A two-dimensional exciton moving across a magnetic field

An electron and a hole with mass ratio m_h/m_e = 3 have pseudomomentum K = 6 across a field B = 2, which puts their guiding centres K/B = 3 apart. In units with reduced mass and Coulomb coupling 1, their relative motion has H = ½(p + A)² + 0.375(x − 3)² + 0.375y² − 1/r, with A = (−½y, ½x). Enclose E, the lowest level, in the 2D continuum.

Bounds, including intermediate ones, are rounded outwards (lower ones down, upper ones up). Gaps and percentages come from the printed numbers.

Expanded, H = H₀ − 1/r with H₀ = ½p² + ½r² − 2.25x + ½L_z + 3.375. Its normal modes have Ω⁴ − 2.5Ω² + 0.5625 = 0, or Ω = 0.5 and 1.5. So its spectrum starts at E₀ = 1.

By the diamagnetic inequality, 0.475(p + A)² − 1/r ≥ −2/0.95. The rest of H is at least 0.1952, so E ≥ −1.9101. Giving 0.235p² to the attraction puts its level n = 1/2 at −2/0.47. Then H₀ − 0.235p² has Ω⁴ − 1.56Ω² + 0.0784 = 0, or Ω = 0.2280 and 1.228; and a classical minimum of −1269/896, so it's at least −0.6883. Together, E ≥ −4.9437. From above, the trial function e^(−λr) with n, m = 1/2, 0 has ⟨H⟩ = 0.5λ² − 2λ + 3.375 + 0.75/λ², and λ = 2.2 gives E ≤ 1.5500.

To prove E ≥ ε, show that H − ε has no negative eigenvalue. For a share t of the kinetic energy, write H − ε = [t(p² + λ²)/2 − 1/r] + W. The bracket is diagonal in the Sturmians, which are Coulomb functions with the common exponent λ and ⟨1/r⟩ = 1. Its entries are tλn − 1, with n = radial nodes + |m| + ½, so only the first few are negative. If W ≥ 0, then W ≥ WP(PWP)⁻¹PW for any projector P (Aronszajn), and with P on a few Sturmians that leaves a finite matrix. For one function φ, with w = ⟨s, Wφ⟩ on each Sturmian s, the determinant changes sign, so that one negative eigenvalue is lifted, if ⟨φ, Wφ⟩ + Σw²/(tλn − 1) < 0. Sturmians left out of a table have w = 0.

Take t = 0.24, λ = 3 and ε = −0.7. Then H₀ − 0.12p² has Ω⁴ − 2.02Ω² + 0.2601 = 0, or Ω = 0.371780 and 1.37178; and a classical minimum of −27/68, so it's at least 0.47472. That is at least ε + tλ²/2 = 0.38, so W ≥ 0. For the single Sturmian φ with n, m = 1/2, 0, which L_z annihilates,
  Wφ = [1.14/r − 0.425 + ½r² − 2.25x]φ.
The table has each operator's element between s and φ at λ = 1. By scaling, w is their sum with the weights −0.425/3 ≈ −0.14167, 0.5/3³ ≈ 0.018519 and −2.25/3² = −0.25, plus 1.14 for s = φ.
s (n, m) | overlap | r² | x | w | tλn − 1 | w²/(tλn − 1)
1/2, 0 | 1/2 | 3/4 | 0 | 1.083 | −0.64 | −1.833
3/2, 0 | −1/2 | −9/4 | 0 | 0.02917 | 0.08 | 0.011
3/2, 1 | 0 | 0 | 3√2/8 | −0.1326 | 0.08 | 0.2198
3/2, −1 | 0 | 0 | 3√2/8 | −0.1326 | 0.08 | 0.2198
5/2, 0 | 0 | 9/4 | 0 | 0.04167 | 0.8 | 0.0022
5/2, 1 | 0 | 0 | −√6/8 | 0.07655 | 0.8 | 0.0073
5/2, −1 | 0 | 0 | −√6/8 | 0.07655 | 0.8 | 0.0073
7/2, 0 | 0 | −3/4 | 0 | −0.01389 | 1.52 | 1.3e-4
The last column and ⟨φ, Wφ⟩ = 1.083 add up to −0.28 < 0. That lifts the bracket's only negative entry, so E ≥ −0.7.

Now P takes all Sturmians with n ≤ N. The upper bound is Rayleigh–Ritz's in the same shells, with its own λ, and both are checked in interval arithmetic.
N | functions | λ | t | lower | upper | gap/binding | seconds, given λ
1/2 | 1 | 2.9 | 0.25 | −0.7 | 1.55 | 6.2 | 0.03
3/2 | 4 | 2.4 | 0.18 | 0.12 | 1.27 | 3.2 | 0.04
5/2 | 9 | 2.4 | 0.133 | 0.36 | 1.16 | 2.2 | 0.06
9/2 | 25 | 2.4 | 0.097 | 0.545 | 0.98 | 1.2 | 0.04
13/2 | 49 | 3 | 0.063 | 0.602 | 0.80 | 0.55 | 0.04
19/2 | 100 | 3 | 0.059 | 0.6310 | 0.673 | 0.12 | 0.06
27/2 | 196 | 4 | 0.03736 | 0.63799 | 0.6405 | 0.0069 | 0.5
39/2 | 400 | 4 | 0.03732 | 0.6384042 | 0.6384138 | 2.7e-5 | 2
51/2 | 676 | 5 | 0.025 | 0.63840937 | 0.63840951 | 3.9e-7 | 2
The binding energy obeys 0.36159049 ≤ E₀ − E ≤ 0.36159063, and relative gaps use its lower end. The earlier lower bounds fall short of the best upper one by 705% (diamagnetic inequality), 1540% (shared kinetic energy) and 370% (one-function projection).

Perturbation theory from −2 adds 3.5625 at first order, and −0.03882 (|m| = 0) and −0.4153 (|m| = 1) at second order. Its total, 1.108, is above the best upper bound by 130% of the binding energy.

Keeping only the lowest angular momenta, at N = 27/2 and the same λ, with t searched afresh:
max abs(m) | its weight in ψ at N = 51/2 (uncertified) | lower | upper
0 | 0.0515 | −0.9 | 1.54
1 | 0.1044 | 0.00 | 1.25
2 | 0.1430 | 0.28 | 1.13
3 | 0.1699 | 0.44 | 1.04
4 | 0.1670 | 0.543 | 0.93

The best Ritz function's moments (uncertified), with the first trial's in brackets, are ⟨1/r⟩ ≈ 0.410 (4.40), ⟨x²⟩ ≈ 8.21 (0.155), ⟨y²⟩ ≈ 0.472 (0.155), ⟨x⟩ ≈ 2.76 (0) and ⟨L_z⟩ ≈ −3.82 (0).

Varying m_h/m_e, which leaves E₀ the same:
m_h/m_e | binding at least | at most
1.25 | 0.35515 | 0.35516
2 | 0.35695 | 0.35697
3 | 0.36159 | 0.36160
5 | 0.52641 | 0.52642

The lowest level of H + gx is concave in g, and its slope is the mean ⟨x⟩. So the chords between lower bounds at ±g and E ≤ 0.63840951 enclose that mean.
g | lower at g | lower at −g | mean ≥ | ≤
0.7 | 1.39750729 | −1.68911767 | 1.0 | 3.4
0.07 | 0.82549837 | 0.44049254 | 2.67 | 2.83
0.007 | 0.65765558 | 0.61905729 | 2.749 | 2.765
The exciton's velocity is dE/dK = 0.375·(3 − ⟨x⟩), so 0.0881 ≤ dE/dK ≤ 0.0942, against 1.125 without the field.